An exciton in a spherical nanocrystal

An electron (1) and a hole (2) have the mass ratio m₂/m₁ = 9. In excitonic units, without image forces, H = −0.45∇₁² − 0.05∇₂² − 1/r₁₂, in the continuum ball r < 1, with ψ = 0 at its wall. Enclose E, the lowest L = 0 level.

Bounds are rounded outwards (lower ones, floors and orbital energies down, and upper ones and Ritz values up). Gaps and differences come from the printed numbers.

With T₁ and T₂ the kinetic terms, 0.4T₁ + 0.02T₂ − 1/r₁₂ is hydrogen-like with 1/μ = 0.362, so it's at least −μ/2 ≥ −1.39. The rest, with 0.6T₁ and 0.98T₂, has independent particles. Their orbitals, bounded by local energies and named as in hydrogen, put floors under the first levels. The last column is an estimate from above, from the largest basis below.
level | orbitals | their energies | floor | Ritz value
1 | 1s 1s | 2.66, 0.48 | 1.75 | 2.93
2 | 1s 2s | 2.66, 1.93 | 3.20 | 4.55
3 | 2p 2p | 5.45, 0.98 | 5.04 | 6.99
4 | 1s 3s | 2.66, 4.35 | 5.62 | 8.14
5 | 2p 3p | 5.45, 2.92 | 6.98 | 10.11
Given a floor ρ under level 2, Temple's inequality is E ≥ ⟨H⟩ − variance/(ρ − ⟨H⟩) for ⟨H⟩ < ρ. Lehmann's method optimizes it, and can use any later floor that exceeds the previous level's Ritz value, as at levels 2 and 3.

Let x₁, x₂ and x₁₂ be the distances in units of the radius. Trial functions are (1 − x₁)(1 − x₂) times a polynomial Q in them.
Q = 1 has, in the unit ball, ⟨−½∇₁²⟩ = 5, ⟨−½∇₂²⟩ = 5 and ⟨1/x₁₂⟩ = 25/14. In H these count 0.9, 0.1 and −1 times. So ⟨H⟩ ≈ 4.500 + 0.500 − 1.786, and E ≤ 3.22. That is above the floor 3.20, so Temple's bound is void.
Q = 4 + x₁ − x₂ − 2x₁₂ has ⟨−½∇₁²⟩ = 50622/9875, ⟨−½∇₂²⟩ = 54648/9875 and ⟨1/x₁₂⟩ = 21463/9875. So ⟨H⟩ ≈ 4.614 + 0.553 − 2.173, and E ≤ 3.00. With variance 2.296, Temple subtracts 2.296/0.206: E ≥ −8.2, which is weaker than level 1's floor.
Q = −16 − 15x₁ + 17x₁₂ + 6x₁² + 8x₁x₂ + 11x₂² + 3x₁x₁₂ − 11x₂x₁₂ − 4x₁₂² has ⟨−½∇₁²⟩ ≈ 5.11821, ⟨−½∇₂²⟩ ≈ 5.84304 and ⟨1/x₁₂⟩ ≈ 2.25535. So ⟨H⟩ ≈ 4.606 + 0.584 − 2.255, and E ≤ 2.94. With variance 0.2498, Temple subtracts 0.2498/0.265: E ≥ 1.99.

All Q up to a given degree, with gaps relative to ⟨1/r₁₂⟩ ≈ 2.25:
degree | functions | level whose floor is used | Lehmann lower | Ritz upper | relative gap | seconds, given the integrals
0 | 1 | – | no bound | 3.22 | – | 0.004
1 | 4 | 2 | −6.6 | 2.992 | 4.3 | 0.01
2 | 10 | 2 | 2.46 | 2.9344 | 0.21 | 0.01
3 | 20 | 3 | 2.9187 | 2.92839 | 0.0043 | 0.01
4 | 35 | 3 | 2.9266 | 2.927934 | 5.9e-4 | 0.01
5 | 56 | 3 | 2.92768 | 2.9278868 | 9.2e-5 | 0.01
7 | 120 | 3 | 2.927862 | 2.9278820 | 8.9e-6 | 0.03
9 | 220 | 3 | 2.9278788 | 2.9278818 | 1.3e-6 | 0.06
The first of these printed bounds to beat the floor 1.75 is at degree 2.

At degree 5, keeping only some powers of x₁₂, with the best Ritz value standing for E:
powers | functions | Lehmann | Ritz | E − Lehmann | Ritz − E
0 only | 21 | 1.2 | 3.06 | 1.7 | 0.13
0, 2, 4 | 34 | 1.9 | 2.952 | 1.0 | 0.024
0, 1 | 36 | 2.80 | 2.9359 | 0.13 | 0.0080

The best function's kinetic energies are 4.596 and 0.5848 (uncertified). First-order theory gives π²/2 − 1.78607 ≈ 3.149, which misses a correlation energy of 0.22. As the radius varies:
radius | lower | upper
0.6 | 10.5204 | 10.5205
0.8 | 5.2622 | 5.2623
1 | 2.9278 | 2.9279
1.2 | 1.7128 | 1.7129